Lowest level of a quantum-well structure with 200 meV barriers

In this cross-section the outer rectangles reach to infinity. The inner columns are 3, 8 and 3 nm wide, and the inner rows, from the top, 3, 6 and 5 nm high.

  1    2    3    4    5
  6   [7]  [8]   9   10
 11   12  [13] [14] [15]
 16  [17] [18] [19]  20
 21   22   23   24   25

Brackets mark the well material, with V = 0 and effective mass m = 0.2. Elsewhere V = 200 meV and m = 0.22. Bound the lowest level E of −∇·c∇ + V in the plane, where c = (38.1/m) meV·nm², and its binding energy below the continuum of the quantum wells. Where is the coarse lower bound's slack?

Bounds, including those on the binding energy, are rounded outwards (lower ones down, upper ones up). Gaps and binding energies come from the printed bounds.

In meV and nm, c = 190.5 in the well and 173.2 outside. Motion along any one column or row costs at least that line's one-dimensional lowest level ε.

line | well widths | ε ≥
column 1, 6, 11, 16, 21 | no well | 200
column 2, 7, 12, 17, 22 | 3 nm and 5 nm | 37.2
column 3, 8, 13, 18, 23 | 14 nm | 7.2
column 4, 9, 14, 19, 24 | 11 nm | 11
column 5, 10, 15, 20, 25 | 6 nm | 28.7
row 1, 2, 3, 4, 5 | no well | 200
row 6, 7, 8, 9, 10 | 11 nm | 11
row 11, 12, 13, 14, 15 | unbounded | 0
row 16, 17, 18, 19, 20 | 14 nm | 7.2
row 21, 22, 23, 24, 25 | no well | 200

The outermost lines put the continuum's edge between 28.7310 and 28.7311. With ε as the potential along the other axis, and the smaller c throughout, the adiabatic bound is E ≥ 14.3 by columns and 9.3 by rows. Hard walls around an 11×11 nm rectangle give E ≤ 190.5×2π²/121 ≤ 31.1, too high to show binding.

Hersch's method gives each shared border its own number p, and adds p∫ψ² over that border to the energy on one side and −p∫ψ² on the other, which changes nothing in total. Each rectangle then separates into intervals with these Robin coefficients at their ends (c∂ψ/∂n + pψ = 0), and E is at least the lowest rectangle's level. The table gives each interval's two coefficients and its ground state, with rounded constants and coordinates measured within the rectangle, and adds up the exact levels, each rounded down.

rectangle | x ends: ground state | y ends: ground state | level ≥
1 | (open, −141): exp(0.814x) | (−108, open): exp(−0.624y) | 200 − 114.8 − 67.4 = 17.8
2 | (141, −54): sinh(0.241x + 0.31) | (−173, open): exp(−0.999y) | 200 − 10.1 − 172.9 = 17.0
3 | (54, 129): sin(0.263(8−x) + 0.34) | (−184, open): exp(−1.06y) | 200 + 11.9 − 195.5 = 16.4
4 | (−129, 31): cosh(0.755(3−x) + 0.24) | (−121, open): exp(−0.699y) | 200 − 98.7 − 84.6 = 16.7
5 | (−31, open): exp(−0.179x) | (−175, open): exp(−1.01y) | 200 − 5.6 − 176.9 = 17.5
6 | (open, −203): exp(1.17x) | (109, 108): cos(0.561y − 0.84) | 200 − 238.0 + 54.4 = 16.4
7 | (203, −88): sinh(0.434x + 0.43) | (61, 173): sin(0.529(3−y) + 0.53) | −35.9 + 53.3 = 17.4
8 | (88, 93): sin(0.265(8−x) + 0.50) | (−43, 184): sin(0.128(3−y) + 0.13) | 13.4 + 3.1 = 16.5
9 | (−93, 19): cosh(0.562(3−x) + 0.20) | (−149, 121): cosh(0.861(3−y) + 1.1) | 200 − 54.8 − 128.5 = 16.7
10 | (−19, open): exp(−0.110x) | (−177, 175): cosh(1.02(3−y) + 2.6) | 200 − 2.1 − 181.0 = 16.9
11 | (open, −134): exp(0.774x) | (−115, −109): cosh(0.675(6−y) − 1.7) | 200 − 103.7 − 79.1 = 17.2
12 | (134, −160): cosh(0.925x + 1.2) | (−70, −61): cosh(0.442(6−y) − 1.1) | 200 − 148.1 − 33.8 = 18.1
13 | (160, 23): sin(0.225x + 0.26) | (10, 43): cos(0.190y − 0.27) | 9.6 + 6.8 = 16.4
14 | (−23, 42): sin(0.0776(3−x) + 0.34) | (28, 149): sin(0.284(6−y) + 0.35) | 1.1 + 15.3 = 16.4
15 | (−42, open): exp(−0.220x) | (115, 177): sin(0.369(6−y) + 0.38) | −9.3 + 25.9 = 16.6
16 | (open, −192): exp(1.11x) | (122, 115): sin(0.412y + 0.53) | 200 − 212.9 + 29.3 = 16.4
17 | (192, −62): sinh(0.246x + 0.25) | (179, 70): sin(0.388y + 0.39) | −11.6 + 28.6 = 17.0
18 | (62, 20): sin(0.192x + 0.53) | (181, −10): sin(0.222y + 0.23) | 7.0 + 9.3 = 16.3
19 | (−20, 136): sin(0.279(3−x) + 0.37) | (184, −28): sin(0.0956y + 0.099) | 14.8 + 1.7 = 16.5
20 | (−136, open): exp(−0.785x) | (62, −115): cosh(0.665y + 0.60) | 200 − 106.9 − 76.5 = 16.6
21 | (open, −130): exp(0.751x) | (open, −122): exp(0.704y) | 200 − 97.6 − 86.0 = 16.4
22 | (130, −37): sin(0.110x + 0.15) | (open, −179): exp(1.03y) | 200 + 2.0 − 185.1 = 16.9
23 | (37, 23): cos(0.185x − 0.86) | (open, −181): exp(1.05y) | 200 + 5.9 − 189.2 = 16.7
24 | (−23, 167): sin(0.282(3−x) + 0.28) | (open, −184): exp(1.06y) | 200 + 13.7 − 195.5 = 18.2
25 | (−167, open): exp(−0.964x) | (open, −62): exp(0.358y) | 200 − 161.1 − 22.2 = 16.7

Hence E ≥ 16.3, set by rectangle 18. Subdividing tightens this. Each row below uses the optimal p on its grid for the lower bound, and Rayleigh–Ritz with piecewise biquadratic functions for the upper one. Those end in exponential tails.

parts per inner side | per open side | numbers p | lower | upper | gap/binding | time
1 | 1 | 40 | 16.52 | 17.45 | 7.9% | 7 ms
2 | 2 | 180 | 16.78 | 17.05 | 2.3% | 20 ms
4 | 4 | 760 | 16.925 | 16.999 | 0.63% | 60 ms
8 | 8 | 3120 | 16.973 | 16.994 | 0.18% | 0.4 s
16 | 17 | 13284 | 16.9875 | 16.9925 | 0.043% | 3.1 s

It binds by 11.7385 to 11.7436 meV (the table divides by the first), where the adiabatic bound allows 14.5 and the certificate 12.5.

With undivided rectangles, the best p makes all 25 levels equal, and their Lagrange multipliers act as probabilities. On the best trial state the 25 inequalities have a total slack of 16.9925 − 16.52 ≈ 0.47. The shares, uncertified, are:

rectangle | multiplier | trial probability | slack
13 | 46.0% | 47.2% | 19.4%
18 | 22.8% | 23.4% | 10.5%
14 | 13.0% | 12.5% | 11.9%
19 | 4.9% | 4.9% | 5.6%
8 | 5.2% | 4.9% | 12.5%
15 | 5.5% | 4.6% | 8.4%
17 | 1.1% | 0.9% | 3.3%
12 | 0.3% | 0.4% | 6.1%
20 | 0.3% | 0.3% | 14.7%
9 | 0.2% | 0.3% | 5.4%
7 | 0.2% | 0.1% | 1.0%
the other 14 together | 0.5% | 0.5% | 1.2%